A wire network of eight cells at flux 1/3 per square

· 1 2 3 · ·
4 5 2 2 2 6
7 8 · 2 2 ·

Equal digits mark the unit squares of one cell, and thin wires follow the cells' outlines. With f = 1/3 flux quanta per square, bound the lowest eigenvalue λ of (−i d/ds − a)², where a is the vector potential along a wire and junctions are Kirchhoff. In a superconductor, λ sets the Little–Parks shift of Tc.

Bounds are rounded outwards (lower ones down, upper ones up). Percentages come from the printed bounds.

From the picture's lower left corner, the junctions are at A(2, 3), B(3, 3), C(1, 2), D(2, 2), E(4, 2), F(5, 2), G(0, 1), H(1, 1), I(2, 1), J(5, 1), K(1, 0). A ring of length P whose flux is δ from an integer costs at least (2πδ/P)². Share out each wire's kinetic energy among rings:

cells enclosed | wires | P | flux | level | share | share×level ≥
1 | AC AD CD | 4 | 1/3 | π²/36 | 1/4 | 0.0685
3 | BE BE′ | 4 | 1/3 | π²/36 | 1/4 | 0.0685
6 | FJ FJ′ | 4 | 1/3 | π²/36 | 1/4 | 0.0685
2, 3 | AB AD BE DI EF FJ IJ | 12 | 7/3 | π²/324 | 3/4 | 0.0228
4, 7 | CG CH GK HK | 6 | 2/3 | π²/81 | 1/4 | 0.0304
7, 8 | GH GK HI IK | 6 | 2/3 | π²/81 | 1/4 | 0.0304
1, 2, 6 | AB AC BE′ CD DI EF FJ′ IJ | 16 | 8/3 | π²/576 | 1/4 | 0.0042

No wire's shares may exceed 1 in all, and each wire collects share×level from every ring through it. The phase θ is for later.

wire | cells beside it | ℓ | θ = 2πf∫x dy | share used | cost per probability
AB | 2 | 1 | 0 | 1 | 0.0228 + 0.0042 = 0.0270
AC | 1 | 2 | −2π/3 | 1/2 | 0.0685 + 0.0042 = 0.0727
AD | 1, 2 | 1 | −4π/3 | 1 | 0.0685 + 0.0228 = 0.0913
BE | 3 | 2 | −8π/3 | 1 | 0.0685 + 0.0228 = 0.0913
BE′ | 2, 3 | 2 | −2π | 1/2 | 0.0685 + 0.0042 = 0.0727
CD | 1, 5 | 1 | 0 | 1/2 | 0.0685 + 0.0042 = 0.0727
CG | 4 | 2 | 0 | 1/4 | 0.0304
CH | 4, 5 | 1 | −2π/3 | 1/4 | 0.0304
DI | 2, 5 | 1 | −4π/3 | 1 | 0.0228 + 0.0042 = 0.0270
EF | 2 | 1 | 0 | 1 | 0.0228 + 0.0042 = 0.0270
FJ | 2, 6 | 1 | −10π/3 | 1 | 0.0685 + 0.0228 = 0.0913
FJ′ | 6 | 3 | −4π | 1/2 | 0.0685 + 0.0042 = 0.0727
GH | 4, 7 | 1 | 0 | 1/4 | 0.0304
GK | 7 | 2 | 0 | 1/2 | 0.0304 + 0.0304 = 0.0608
HI | 5, 8 | 1 | 0 | 1/4 | 0.0304
HK | 7, 8 | 1 | −2π/3 | 1/4 | 0.0304
IJ | 2 | 5 | 4π/3 | 1 | 0.0228 + 0.0042 = 0.0270
IK | 8 | 2 | −4π/3 | 1/4 | 0.0304

The cheapest wire bounds the whole, so λ ≥ 0.0270, set by AB, DI, EF and IJ. From above, London's trial state has constant modulus. If its phase winds (0, 2, 0, 0, 1, 0, 0, 0) times around the cells, its loop currents 2πj obey Kirchhoff's equations, with lengths as resistances and winding − flux as the source:

4j₁ − j₂ − j₅ = −1/3
−j₁ + 12j₂ − 2j₃ − j₅ − j₆ = 2 − 2
−2j₂ + 4j₃ = −1/3
4j₄ − j₅ − j₇ = −1/3
−j₁ − j₂ − j₄ + 4j₅ − j₈ = 1 − 1/3
−j₂ + 4j₆ = −1/3
−j₄ + 4j₇ − j₈ = −1/3
−j₅ − j₇ + 4j₈ = −1/3

Thus j ≈ (−0.0631, −0.0197, −0.0932, −0.0902, 0.1009, −0.0883, −0.1284, −0.0902), and Σj×(right side) ≈ 0.2517. Times 4π², over the total length 30, this gives λ ≤ 0.3313. The windings (0, 2, 0, 0, 1, 0, 1, 0) give the next-lowest value, 0.3781.

Solving on each wire gives an exact count. The levels below k² number Σ⌊kℓ/π⌋ plus the negative pivots of the Hermitian matrix with diagonal Σ cot kℓ and off-diagonals −Σexp(iθ)/sin kℓ.

Here every kℓ is below π, so only the pivots count.

k | pivots, A to K | count
0.4163 | 5.43, 2.96, 5.88, 4.43, 3.39, 3.05, 3.71, 6.49, 2.81, 0.055, 0.053 | 0
0.4164 | 5.43, 2.95, 5.88, 4.42, 3.39, 3.05, 3.71, 6.48, 2.81, 0.053, −0.063 | 1

The count gives 0.173305 ≤ λ ≤ 0.173389. The rings reach 16% of that upper bound, and London's exceeds it by 91%.

The three methods at this and other fields:

flux f | rings' bound, best shares | λ | London's bound | windings
1/12 | 0.0223 | 0.0427 to 0.0428 | 0.0448 | (0, 1, 0, 0, 0, 0, 0, 0)
1/6 | 0.0434 | 0.0800 to 0.0801 | 0.126 | (0, 1, 0, 0, 0, 0, 0, 0)
1/4 | 0.0593 | 0.129 to 0.130 | 0.256 | (0, 2, 0, 0, 0, 0, 0, 0)
1/3 | 0.0291 | 0.173305 to 0.173389 | 0.332 | (0, 2, 0, 0, 1, 0, 0, 0)
5/12 | 0.0620 | 0.198 to 0.199 | 0.388 | (0, 3, 0, 0, 1, 0, 1, 0)
1/2 | 0.0655 | 0.205 to 0.206 | 0.446 | (0, 3, 1, 0, 1, 0, 1, 0)